Is there a complete gap above band 6 of a base-centred orthorhombic lattice with space group Cmc2₁?

An atom in the infinite continuum has H = −∇² + V with

V = −2.5 cos x cos y − 2 cos x sin y sin z − sin 2y cos z.

The coordinates are the phases bᵢ·r of the conventional cell's reciprocal basis, so ∇² = ∂x² + 1.5∂y² + 2∂z², with energies in units of ħ²b₁²/2m. Reciprocal vectors G = (h, j, l) have integer entries with h + j even, and |G|² = h² + 1.5j² + 2l². Bound Δ = min E₇(k) − max E₆(k), over the whole Brillouin zone of the primitive cell.

Bounds are rounded outwards (lower ones down, upper ones up), and squared distances are rounded up. Percentages and bounds on Δ come from the printed numbers, unless marked “before rounding” or “by slope”.

Term by term V ≥ −(2.5×1 + 2×1 + 1×1) = −5.5, and subdividing the cell proves V ≥ v = −3.54. Treated as separate oscillators (uncertified), the wells give Δ ≈ 1.6.

well at (in units of π) | per primitive cell | V | curvatures κ | quanta √(2κ) | lowest level
(0, 0.21, 0.29) | 2 | −3.54 | 2.93, 2.94, 8.22 | 2.42, 2.42, 4.05 | 0.91

Symmetry and time reversal leave 1/8 of the zone, a polyhedron with corners Γ = (0, 0, 0), (0, 0, 1/2), (1, 0, 0), (1, 1/6, 0), (0, 5/6, 0), (1, 0, 1/2), (1, 1/6, 1/2) and (0, 5/6, 1/2), where |k|² ≤ 37/24. Plane waves up to a cutoff give upper bounds. On the rest H(k) ≥ d(G) = (|G| − |k|max)² − 3.54. If every d exceeds 3.7, subtracting Σ V|G⟩⟨G|V/(d − 3.7) over them (Schur) gives a lower matrix, whose levels below 3.7 are lower bounds at every k. Where a coarse search puts the edges, the two matrices give:

G² up to | waves | least d | E₆ at (0, 5/12, 0) | E₇ at Γ
8 | 29 | (√10 − 1.24)² − 3.54 ≈ 0.2 | ≤ 3.058, no lower bound | ≤ 2.587, no lower bound
14.5 | 73 | (√16 − 1.24)² − 3.54 ≈ 4.1 | [2.832, 2.938] | [2.274, 2.531]
24.5 | 159 | (√26 − 1.24)² − 3.54 ≈ 11.4 | [2.92789, 2.92851] | [2.51927, 2.52027]
36 | 267 | (√38 − 1.24)² − 3.54 ≈ 20.7 | [2.928220, 2.928239] | [2.519909, 2.519920]

With 267 waves, the symmetry points and corners (not all listed) show that Δ ≤ 2.52 − 2.553 = −0.033:

k | levels for V = 0 | lower bands, roughly | E₆ | E₇
Γ | 0, 2 (×2), 5/2 (×4) | −0.70, 0.93, 1.36, 1.94, 2.27 | [2.277, 2.278] | [2.519, 2.520]
(0, 0, 1/2) | 1/2 (×2), 3 (×8) | −0.23, −0.23, 2.33, 2.33, 2.41 | [2.412, 2.413] | [2.857, 2.858]
(1/2, 1/2, 0) | 5/8 (×2), 21/8 (×6) | −0.50, 0.60, 1.36, 1.58, 2.27 | [2.457, 2.458] | [2.615, 2.616]
(1, 0, 0) | 1 (×2), 3/2 (×2), 3 (×4) | −0.32, 0.76, 0.82, 1.78, 2.08 | [2.125, 2.126] | [2.681, 2.682]
(1/2, 1/2, 1/2) | 9/8 (×4), 25/8 (×4) | −0.04, −0.04, 1.27, 1.27, 2.55 | [2.553, 2.554] | [2.870, 2.871]

In between, use that H(k) − |k|² is affine in k. Cut the domain into six cells and freeze the six lowest states of each centre. Their top Ritz value is at least E₆ and convex in k, so the corners prove E₆ ≤ 5.093:

corners | top Ritz value there
Γ, (0, 0, 1/2), (1, 0, 1/2), (1, 1/6, 1/2) | 4.263, 3.005, 1.808, 1.965
Γ, (0, 0, 1/2), (1, 1/6, 1/2), (0, 5/6, 1/2) | 4.096, 2.854, 4.872, 4.540
Γ, (1, 0, 0), (1, 0, 1/2), (1, 1/6, 1/2) | 4.553, 2.795, 1.988, 2.156
Γ, (1, 0, 0), (1, 1/6, 0), (1, 1/6, 1/2) | 3.891, 2.419, 2.487, 3.863
Γ, (1, 1/6, 0), (0, 5/6, 0), (0, 5/6, 1/2) | 3.926, 4.680, 3.071, 4.393
Γ, (1, 1/6, 0), (1, 1/6, 1/2), (0, 5/6, 1/2) | 4.104, 3.097, 4.474, 5.093

For E₇, cut the domain afresh, and in each cell add to the lower matrix a large multiple of the projector on the centre's six lowest states. That has rank six, so the least eigenvalue μ is still at most E₇. For any point c, μ − |k − c|² is concave in k, so its least value at the corners bounds the whole cell. With rounded entries this gives E₇ ≥ 0.700:

corners | μ there | c | squared distance to c | least difference
Γ, (0, 0, 1/2), (1, 0, 1/2), (1, 1/6, 1/2) | 1.492, 2.460, 2.573, 2.597 | (0.14, 0.02, 0.07) | 0.030, 0.390, 1.110, 1.142 | 1.455
Γ, (0, 0, 1/2), (1, 1/6, 1/2), (0, 5/6, 1/2) | 1.684, 2.530, 1.421, 1.970 | (0.5, 0.23, 0.34) | 0.561, 0.381, 0.308, 0.848 | 1.113
Γ, (1, 0, 0), (1, 0, 1/2), (1, 1/6, 1/2) | 1.498, 1.942, 2.558, 2.515 | (0.28, 0, 0) | 0.079, 0.519, 1.019, 1.061 | 1.419
Γ, (1, 0, 0), (1, 1/6, 0), (1, 1/6, 1/2) | 2.079, 2.409, 2.412, 1.743 | (0.61, 0.1, 0.3) | 0.568, 0.348, 0.339, 0.239 | 1.504
Γ, (1, 1/6, 0), (0, 5/6, 0), (0, 5/6, 1/2) | 2.192, 1.184, 2.200, 1.310 | (0.53, 0.48, 0.24) | 0.742, 0.484, 0.584, 0.604 | 0.700
Γ, (1, 1/6, 0), (1, 1/6, 1/2), (0, 5/6, 1/2) | 1.977, 2.185, 1.405, 1.219 | (0.43, 0.53, 0.49) | 1.087, 1.004, 0.524, 0.324 | 0.881

Conversely, E₆ ≥ 2.9294 at about (0, 0.433, 0) and E₇ ≤ 2.3498 at about (1.000, 0.014, 0.100), both found by the bisection below, so Δ ≤ −0.5796. The slack is the distance to that, as a share of its size. Now bisect the worst cell repeatedly, each half keeping its parent's bound if that is better. Here the corner values and distances aren't rounded. For comparison, the last column uses only that √(E + 3.54) has slope at most 1 in k, with at least as many cells.

cells | max E₆ ≤ | min E₇ ≥ | Δ ≥ | slack | time | Δ ≥, by slope
6 + 6 | 5.093 | 0.704 | −4.389 | 657% | 0.7 s | −8.818
8 + 8 | 4.872 | 0.890 | −3.982 | 587% | 1.1 s | −7.802
40 + 40 | 3.365 | 1.965 | −1.400 | 142% | 7.5 s | −4.480
200 + 200 | 3.015 | 2.284 | −0.731 | 26% | 39 s | −2.471
800 + 800 | 2.9295 | 2.3435 | −0.5860 | 1.1% | 180 s | −1.484

So −0.5860 ≤ Δ ≤ −0.5796, and the bands overlap. Before rounding, the cutoff's uncertainty in the two levels behind the upper bound makes up under 1% of this interval. Discarding the cells whose bounds rule them out puts the maximum within 0.029 of (0, 0.433, 0), up to symmetry. The symmetry points and corners alone overestimate Δ by at least 2.519 − 2.554 + 0.5796 = 0.5446.

The same proof at other depths gives:

V scaled by | max E₆ | min E₇ | Δ
0.5 | [3.299, 3.401] | [2.347, 2.348] | [−1.054, −0.951]
1 | [2.9294, 2.9295] | [2.3435, 2.3498] | [−0.5860, −0.5796]
1.5 | [2.515, 2.559] | [1.927, 1.962] | [−0.632, −0.553]
2 | [2.011, 2.021] | [1.534, 1.562] | [−0.487, −0.449]